The order of the low levels of He₃⁴⁺ beside a charge −1/2 (square, R = 1.25 bohr)

Two electrons move in the continuum around fixed point charges: He(1), He(2), He(3) and X go round a square of side R, where R = 1.25. In atomic units Ĥ = h₁ + h₂ + 1/r₁₂, with h = −∇²/2 − 2/r_He(1) − 2/r_He(2) − 2/r_He(3) + (1/2)/r_X. Energies omit the Coulomb energy among the centres, −2·1/1.25 + 2·4/1.25 − 1/1.768 + 4/1.768 ≈ 6.497. The point group is C2v, with He(1) at (0, 0.88, −0.20), He(2) at (0, 0, 0.68), He(3) at (0, −0.88, −0.20) and X at (0, 0, −1.09). Levels are numbered 1¹A₁, 2¹A₁, … in each sector. How much of their order can be proved?

Bounds are rounded outwards (lower ones down, upper ones up). Gaps come from the printed numbers.

The states of h below −0.69 are counted by the eigenvalues above 1 of its Birman–Schwinger kernel. Expanding that in 2024 Sturmians, with a bound on the rest, shows that eigenvalue number 31 is at most 0.976, so there are only 30: 13×a₁ + 7×b₂ + 7×b₁ + 3×a₂. Gaussian orbitals |i⟩ approximate those, and 2×b₂ + 4×a₁ + a₂ + 2×b₁ more allow for correlation. Bounds on their residuals prove h ≥ Σ eᵢ|i⟩⟨i| − 0.69(1 − P), where P projects on all 39. These are the main ones used below, with their radius about the centre of |charge|, their mean inverse distance from each kind of centre (which shows where they sit) and their e:

orbital | √⟨r²⟩ | ⟨1/r_He(1)⟩ | ⟨1/r_He(2)⟩ | ⟨1/r_X⟩ | e
1a₁ | 0.920 | 1.07 | 1.70 | 0.70 | −5.243
1b₂ | 1.17 | 1.41 | 0.82 | 0.73 | −4.005
2a₁ | 1.19 | 1.08 | 1.45 | 0.73 | −3.521
1b₁ | 1.51 | 0.69 | 0.81 | 0.59 | −2.558
3a₁ | 2.0 | 0.62 | 0.76 | 0.49 | −2.170
2b₂ | 2.0 | 0.65 | 0.69 | 0.49 | −1.861
4a₁ | 2.0 | 0.66 | 0.54 | 0.68 | −1.821
1a₂ | 2.1 | 0.58 | 0.54 | 0.48 | −1.660
3b₂ | 2.6 | 0.53 | 0.46 | 0.45 | −1.579

Without repulsion a configuration has its bare energy, the sum of its e. A state with an electron outside P is only known to lie above −5.243 − 0.69 = −5.933, a ceiling on every bound from these orbitals. Bazley's projection restores part of the repulsion: by Cauchy–Schwarz, 1/r₁₂ is at least the operator that is (Q r₁₂ Q)⁻¹ on a set Q of configurations and 0 elsewhere, so that replacement lowers every level. Here Q holds all 1521 products, and the true Ĥ in the same space gives upper bounds (20 s). Each gap is relative to the level's distance below the one-electron ion at −5.239.

level | leading configuration (uncertified) | its bare energy | lower | upper | gap
1¹A₁ | (1a₁)² 96% | −5.243 − 5.243 = −10.486 | −9.465 | −9.411 | 1.3%
1³B₂ | 1a₁ 1b₂ 99% | −5.243 − 4.005 = −9.248 | −8.580 | −8.558 | 0.66%
1¹B₂ | 1a₁ 1b₂ 96% | −5.243 − 4.005 = −9.248 | −8.272 | −8.203 | 2.3%
1³A₁ | 1a₁ 2a₁ 99% | −5.243 − 3.521 = −8.764 | −8.051 | −8.028 | 0.82%
2¹A₁ | 1a₁ 2a₁ 84% | −5.243 − 3.521 = −8.764 | −7.773 | −7.700 | 3.0%
1³B₁ | 1a₁ 1b₁ 98% | −5.243 − 2.558 = −7.801 | −7.159 | −7.142 | 0.89%
3¹A₁ | (1b₂)² 76% | −4.005 − 4.005 = −8.010 | −7.124 | −7.039 | 4.7%
1¹B₁ | 1a₁ 1b₁ 95% | −5.243 − 2.558 = −7.801 | −7.058 | −7.021 | 2.1%
2³B₂ | 1b₂ 2a₁ 99% | −4.005 − 3.521 = −7.526 | −6.901 | −6.875 | 1.6%
2³A₁ | 1a₁ 3a₁ 95% | −5.243 − 2.170 = −7.413 | −6.861 | −6.847 | 0.87%
4¹A₁ | 1a₁ 3a₁ 85% | −5.243 − 2.170 = −7.413 | −6.778 | −6.743 | 2.3%
2¹B₂ | 1b₂ 2a₁ 48% | −4.005 − 3.521 = −7.526 | −6.686 | −6.639 | 3.4%
3³B₂ | 1a₁ 2b₂ 91% | −5.243 − 1.861 = −7.104 | −6.559 | −6.533 | 2.0%
3³A₁ | 1a₁ 4a₁ 93% | −5.243 − 1.821 = −7.064 | −6.556 | −6.533 | 1.8%
5¹A₁ | 1a₁ 4a₁ 83% | −5.243 − 1.821 = −7.064 | −6.524 | −6.476 | 3.9%
3¹B₂ | 1a₁ 3b₂ 37% | −5.243 − 1.579 = −6.822 | −6.462 | −6.385 | 6.7%
1¹A₂ | 1a₁ 1a₂ 91% | −5.243 − 1.660 = −6.903 | −6.415 | −6.391 | 2.1%
1³A₂ | 1a₁ 1a₂ 95% | −5.243 − 1.660 = −6.903 | −6.414 | −6.391 | 2.0%
4³B₂ | 1a₁ 3b₂ 91% | −5.243 − 1.579 = −6.822 | −6.404 | −6.386 | 1.6%
4¹B₂ | 1a₁ 3b₂ 53% | −5.243 − 1.579 = −6.822 | −6.374 | −6.334 | 3.7%

The same calculation puts every other level at −6.327 or above, so exactly 11·1 + 9·3 = 38 states lie lower, counting each level's spin and spatial degeneracy. The proved order is 1¹A₁ < 1³B₂ < 1¹B₂ < 1³A₁ < 2¹A₁ < 1³B₁ < {3¹A₁, 1¹B₁} < 2³B₂ < 2³A₁ < 4¹A₁ < 2¹B₂ < {3³B₂, 3³A₁} < 5¹A₁ < {3¹B₂, 1¹A₂, 1³A₂, 4³B₂} < 4¹B₂, with overlapping enclosures in braces. Repulsion puts 1³B₁ below 3¹A₁, although 1a₁ 1b₁ starts 0.209 above (1b₂)².

Separate Temple–Lehmann bounds with correlated Gaussians, listed only where they beat Bazley's and at least halve the gap, narrow 1¹A₁ to [−9.4156055, −9.4155720], 1³B₂ to [−8.5592559, −8.5592247], 1¹B₂ to [−8.2101363, −8.2100826], 2³B₂ to [−6.8809, −6.8766] and 3³B₂ to [−6.549, −6.538].

Where one configuration makes up at least half of both a triplet and a singlet of the same symmetry, the best of these enclosures test Hund's rule. The means are those of the pure configuration in each spin:

configuration | levels | ⟨r₁₂⟩ | ⟨1/r₁₂⟩ | singlet − triplet | lower level
1a₁ 1b₂ | 1³B₂, 1¹B₂ | 1.63, 1.16 | 0.694, 1.14 | [0.3490884, 0.3491733] | triplet
1a₁ 2a₁ | 1³A₁, 2¹A₁ | 1.53, 1.17 | 0.744, 1.22 | [0.255, 0.351] | triplet
1a₁ 1b₁ | 1³B₁, 1¹B₁ | 1.70, 1.50 | 0.682, 0.854 | [0.084, 0.138] | triplet
1a₁ 3a₁ | 2³A₁, 4¹A₁ | 1.97, 1.89 | 0.598, 0.743 | [0.069, 0.118] | triplet
1a₁ 4a₁ | 3³A₁, 5¹A₁ | 2.13, 2.10 | 0.550, 0.599 | [0.009, 0.080] | triplet
1a₁ 1a₂ | 1³A₂, 1¹A₂ | 2.17, 2.15 | 0.541, 0.574 | [−0.024, 0.023] | undecided
1a₁ 3b₂ | 4³B₂, 4¹B₂ | 2.66, 2.65 | 0.448, 0.500 | [0.012, 0.070] | triplet